Two qubits with antisymmetric exchange, and one mode with rotating-wave coupling

With Pauli matrices X, Y, Z and an untruncated oscillator a, in units of a's quantum,
H = 0.5(Z₁ + Z₂) + 0.5(X₁Z₂ − Z₁X₂) + a†a + [(X₁ − X₂ − i(Y₁ − Y₂))a† + h.c.].
Bound the ground energy E from below, by sums of squares and by constraints on the ground state's moments.

Bounds are rounded outwards (lower ones down, upper ones up). Gaps and percentages come from the printed numbers, unless stated otherwise.

H is real. A Ritz state with up to 8 quanta gives E ≤ −4.58491, which is S ≈ 3.17 below the uncoupled level at −1.414. Dropping the square A†A with A = X₁ − X₂ − i(Y₁ − Y₂) + a leaves −4 − 1.5(Z₁ + Z₂) + 2(X₁X₂ + Y₁Y₂) + 0.5(X₁Z₂ − Z₁X₂), so E ≥ −8.4197, a gap of 1.2 S.

Any other squares A†A may be dropped too, if what remains acts on the qubits alone. Letting A combine a, a† and qubit operators of the same symmetry gives −5.8752, closing 66% of that gap. Further terms in A, the best pair first, with the runners-up in brackets:
Z₁a and Z₁a†: −4.6535, 98% closed (in their place, the pair with Z₂a would reach about −4.6535 and that with Z₁Z₂a −5.8641).
Z₂a and Z₂a†: −4.5927, 99.8% closed (in their place, the pair with Z₁Z₂a would reach about −4.5927 and that with X₁X₂a −4.6297).

Pruned and rounded, such a certificate is H = R + Σ Qᵢⱼvᵢ†vⱼ, with Q positive semidefinite and given by its lower triangle:
v = (X₁, iY₁, X₂, iY₂, X₁X₂, a, a†, Z₁a, Z₁a†, Z₂a, Z₂a†),
Q = [0.35; −0.13, 1.82; 0.01, 0.01, 0.35; 0.01, 0, −0.13, 1.82; −0.01, 0.25, 0.01, −0.25, 0.08; 0.1, −0.44, −0.1, 0.44, −0.12, 0.26; 0.05, 0.41, −0.05, −0.41, 0.12, −0.16, 0.24; −0.09, 0.43, 0, 0, 0.06, −0.12, 0.08, 0.12; 0.06, 0.42, 0, 0, 0.06, −0.08, 0.12, 0.08, 0.13; 0, 0, 0.09, −0.43, 0.06, −0.12, 0.08, 0, 0, 0.12; 0, 0, −0.06, −0.42, 0.06, −0.08, 0.12, 0, 0, 0.08, 0.13].
Expanding reproduces H's terms with oscillators, for example:
X₁a: 0.1 + 0.05 + 0.43 + 0.42 = 1
iY₁a: 0.09 + 0.06 + 0.44 + 0.41 = 1
X₂a: −0.1 − 0.05 − 0.43 − 0.42 = −1
iY₂a: −0.09 − 0.06 − 0.44 − 0.41 = −1
a†a: 0.26 + 0.24 + 0.12 + 0.13 + 0.12 + 0.13 = 1
X₁X₂a: −0.12 + 0.12 = 0
iX₁Y₂a: −0.06 + 0.06 = 0
iY₁X₂a: −0.06 + 0.06 = 0
a²: −0.16 + 0.08 + 0.08 = 0
Z₁a²: −0.08 + 0.08 = 0
What remains is R = −4.92 − 0.02(X₁ − X₂) − 0.02X₁X₂, whose lowest eigenvalue gives E ≥ −4.94. This short version closes 91% of the first gap.

Allowing every A that is linear in the oscillator is the same as minimizing ⟨H⟩ over moments of degree 2 with all ⟨A†A⟩ ≥ 0, and gives −4.5881. An eigenstate also has ⟨[H, O]⟩ = 0, which that optimum violates. Of the most violated cases, these four gain most, with shares from unrounded bounds:
[H, Y₁Y₂a] = −i(Y₁ − Y₂) − i(Y₁Z₂ − Z₁Y₂) − i(X₁Y₂a + Y₁X₂a) − Y₁Y₂a − 2i(Y₁Z₂a² + Y₁Z₂a†a − Z₁Y₂a² − Z₁Y₂a†a) has the mean 0.52. Imposed alone, it closes 24% of what is left.
[H, X₁X₂a] = X₁ − X₂ + X₁Z₂ − Z₁X₂ − i(Y₁a − Y₂a) − X₁X₂a + i(X₁Y₂a + Y₁X₂a) − 2(X₁Z₂a² − X₁Z₂a†a − Z₁X₂a² + Z₁X₂a†a) has the mean −0.52. Imposed alone, it closes 23% of what is left.
[H, iX₁Y₂a] = X₁ − iY₂ + X₁Z₂ − iZ₁Y₂ + X₂a + X₁X₂a − Y₁Y₂a − iX₁Y₂a + 2(X₁Z₂a² + X₁Z₂a†a) + 2i(Z₁Y₂a² − Z₁Y₂a†a) has the mean 0.52. Imposed alone, it closes 23% of what is left.
[H, iY₁X₂a] = iY₁ − X₂ + iY₁Z₂ − Z₁X₂ − X₁a + X₁X₂a − Y₁Y₂a − iY₁X₂a − 2i(Y₁Z₂a² − Y₁Z₂a†a) − 2(Z₁X₂a² + Z₁X₂a†a) has the mean 0.52. Imposed alone, it closes 23% of what is left.
A ground state has ⟨O†[H, O]⟩ ≥ 0 as well, since O cannot lower its energy. One case limits the fourth moment:
O = a²: ⟨2(X₁a†²a − X₂a†²a) − 2i(Y₁a†²a − Y₂a†²a) + 2a†²a²⟩ ≤ 0.

In the table O runs over the products whose commutator fits the degree, and ⟨Oᵢ†[H, Oⱼ]⟩ is a positive matrix. A row keeps the bound from a subset of its constraints if that came out higher.
constraints | moments | lower bound | gap/S | time
degree 2: squares | 51 | −4.5881 | 0.0010 | 10 ms
and [H, O] | 51 | −4.5873 | 7.5e-4 | 10 ms
and O†[H, O] | 51 | −4.5873 | 7.5e-4 | 30 ms
degree 4: squares alone | 125 | −4.5881 | 0.0010 | 50 ms
and O†[H, O] for O = a² | 125 | −4.5873 | 7.5e-4 | 50 ms
and [H, O] | 125 | −4.5869 | 6.3e-4 | 60 ms
and O†[H, O] | 125 | −4.5869* | 6.3e-4 | 0.2 s
*Proved, but the solver was too inaccurate to tell whether these constraints give more.
Squares of degree 4 alone gain nothing, as their quartic terms cannot cancel. The solver's residuals are bounded with the ground state's ‖aᵏψ‖ ≤ 4ᵏ, which follows from taking those powers for O. Maximizing ⟨H⟩ under the last row's constraints gives E ≤ −4.47 with no trial state.

With ⟨H⟩ held below the Ritz bound, the sixth row encloses these moments of the equal mixture of ground states:
moment | first row's optimum (uncertified) | proved
⟨Z₁⟩ | −0.141 | [−0.15, −0.12]
⟨Z₂⟩ | −0.141 | [−0.15, −0.12]
⟨X₁Z₂⟩ | −0.164 | [−0.17, −0.15]
⟨Z₁X₂⟩ | 0.164 | [0.15, 0.17]
⟨X₁a⟩ | −1.107 | [−1.20, −1.13]
⟨iY₁a⟩ | −0.849 | [−0.83, −0.76]
⟨X₂a⟩ | 1.107 | [1.13, 1.20]
⟨iY₂a⟩ | 0.849 | [0.76, 0.83]
⟨a²⟩ | 0.517 | [0.61, 0.85]